The 1sσ level of ClLi¹⁹⁺ at R = 0.3 bohr

An electron in ℝ³ has H = −½Δ − 17/r_A − 3/r_B in atomic units, with A and B fixed 0.3 apart. In ξ = (r_A+r_B)/0.3 and η = (r_B−r_A)/0.3, 1sσ has axial angular momentum m = 0, no node in ξ and no node in η. We enclose the 1sσ eigenvalue E.

Bounds are rounded outwards (lower ones down, upper ones up). Gaps and percentages come from the printed numbers, unless stated otherwise.

At R = 0 the level is the 1s state of charge 20, at −200. At large R, 1sσ becomes A's n = 1 parabolic state with n₁ = 0, n₂ = 0, at −289/2. The multipole series −289/2 − 3/R estimates −154.500, without proof.

With E = −(200/9)p², 2r_Ar_B(H−E) splits into
X = −∂(ξ²−1)∂ + p²(ξ²−1) − 6ξ on ξ > 1 and Y = −∂(1−η²)∂ + p²(1−η²) − 4.2η on |η| < 1.
Let α be X's lowest eigenvalue, and β Y's lowest. Both grow with p, and they cancel at the p of 1sσ. So any p and λ with α ≥ λ ≥ −β prove E ≥ −(200/9)p², and the reverse inequalities prove the reverse.

For a lower bound take p = 2.65 and λ = −0.85, and put ν = 6/2p = 60/53 and x = 5.3(ξ−1). Expand in Laguerre functions, f = e^(−x/2) Σ cₖLₖ(x). X is the diagonal 10.6(k+1/2) − ν(ν−1) − 6, plus D†D with D = x d/dx + x/2 − 7/53. D†D is a sum of squares that link neighbouring k. Dropping the squares that reach k ≥ 2 can only lower X + 0.85. It leaves a diagonal tail ≥ 21.2 and this form, exact in the proof and rounded here:
0.0004806c₀² + 10.60c₁² + (0.1321c₀ + c₁)².
Gaussian elimination, here and below on the exact form, gives the pivots 0.0179 (c₀), 10.6 (c₁). Each negative one counts an eigenvalue under λ, and with no negative pivot, α ≥ −0.85.

On series Σ (2l+1)uₗPₗ(η) of Legendre polynomials, Y − 0.85 has the form Σ [(2l+1)(l²+l−5.05)uₗ² + 4.2(l+1)(uₗ−uₗ₊₁)² + 7.0225(l+1)(l+2)(uₗ−uₗ₊₂)²/(2l+3)]. Dropping the squares that reach l ≥ 6 leaves a tail ≥ 36.95 and this symmetric 6×6 band matrix:
l | diagonal | to l+1 | to l+2 | pivot
0 | 3.832 | −4.2 | −4.682 | 3.83
1 | 11.88 | −8.4 | −8.427 | 7.27
2 | 42.47 | −12.6 | −12.04 | 11.6
3 | 102.1 | −16.8 | −15.61 | 23.2
4 | 184.4 | −21 | – | 79.9
5 | 311.1 | – | – | 267
With no negative pivot, β ≥ 0.85 and E ≥ −(200/9)(2.65)² ≥ −156.1.

For an upper bound keep every square, but set the coefficients with k ≥ 2 or l ≥ 6 to zero, which can only raise α and β. At p = 2.63, λ = −0.87 and ν = 300/263, X + 0.87 gives
−0.03048c₀² + 10.49c₁² + (0.1407c₀ + c₁)² + (−0.8593c₁)²,
which is about −0.011 at (c₀, c₁) = (1, 0), so α < −0.87. Y − 0.87 gives Σ [(2l+1)(l²+l−5.07)uₗ² + 4.2(l+1)(uₗ−uₗ₊₁)² + 6.9169(l+1)(l+2)(uₗ−uₗ₊₂)²/(2l+3)], which is about −1.7 at (u₀, u₁, u₂, u₃, u₄, u₅) = (31, 19, 8, 3, 1, 0). So β < 0.87 and E < −153.7.

Keeping N Laguerre and L Legendre terms, and tuning p, gives these bounds on E. The spreads are the distances between the two bounds on α, and on β, at the true p.
N | L | α spread | β spread | lower | upper | gap/(−E) | time
0 | 0 | – | – | −552 | none | – | 6 ms
2 | 2 | 0.0001 | 5 | −408 | −124 | 184% | 8 ms
2 | 4 | 0.0001 | 0.5 | −172 | −153 | 12% | 7 ms
2 | 6 | 0.0001 | 0.005 | −154.68 | −154.52 | 0.10% | 6 ms
2 | 8 | 0.0001 | 1×10⁻⁵ | −154.5362 | −154.5330 | 0.0021% | 7 ms
3 | 10 | 2×10⁻⁶ | 9×10⁻⁹ | −154.533477 | −154.533423 | 3.5×10⁻⁵% | 7 ms
4 | 10 | 6×10⁻⁸ | 9×10⁻⁹ | −154.5334342 | −154.5334321 | 1.4×10⁻⁶% | 6 ms
The first row, with no squares, solves 2p + 3/p − 9/p² = 10.2. With long cuts but one whole group of squares omitted, the bound is −323 without p²(1−η²) (109% too low), −188 without 4.2(1−η) (22% too low) and −155.02 without D†D (0.31% too low). The estimate −154.500 was 0.022% too high.

Uncertified, the eigenfunctions of X and Y for 1sσ have ⟨ξ⟩ = 1.194, ⟨ξ²⟩ = 1.463, ⟨η⟩ = 0.800 and ⟨η²⟩ = 0.681. So ⟨1/r_A⟩ = (20/3)(1.194 + 0.800)/(1.463 − 0.681) = 17.0, ⟨1/r_B⟩ = (20/3)(1.194 − 0.800)/(1.463 − 0.681) = 3.36. Their unrounded values give ⟨−½Δ⟩ = 144 and, by the virial theorem, dE/dR = 34.

Changing the number of η nodes from 0, cuts that reach a gap of 0.01% before rounding give:
level | ξ, η nodes | p | N | L | E
1sσ | 0, 0 | 2.6 | 2 | 7 | [−154.55, −154.53]
2pσ | 0, 1 | 1.5 | 2 | 7 | [−51.115, −51.113]
3dσ | 0, 2 | 1.0 | 3 | 7 | [−23.976, −23.974]
4fσ | 0, 3 | 0.76 | 4 | 7 | [−12.700, −12.698]
5gσ | 0, 4 | 0.60 | 5 | 8 | [−8.0435, −8.0434]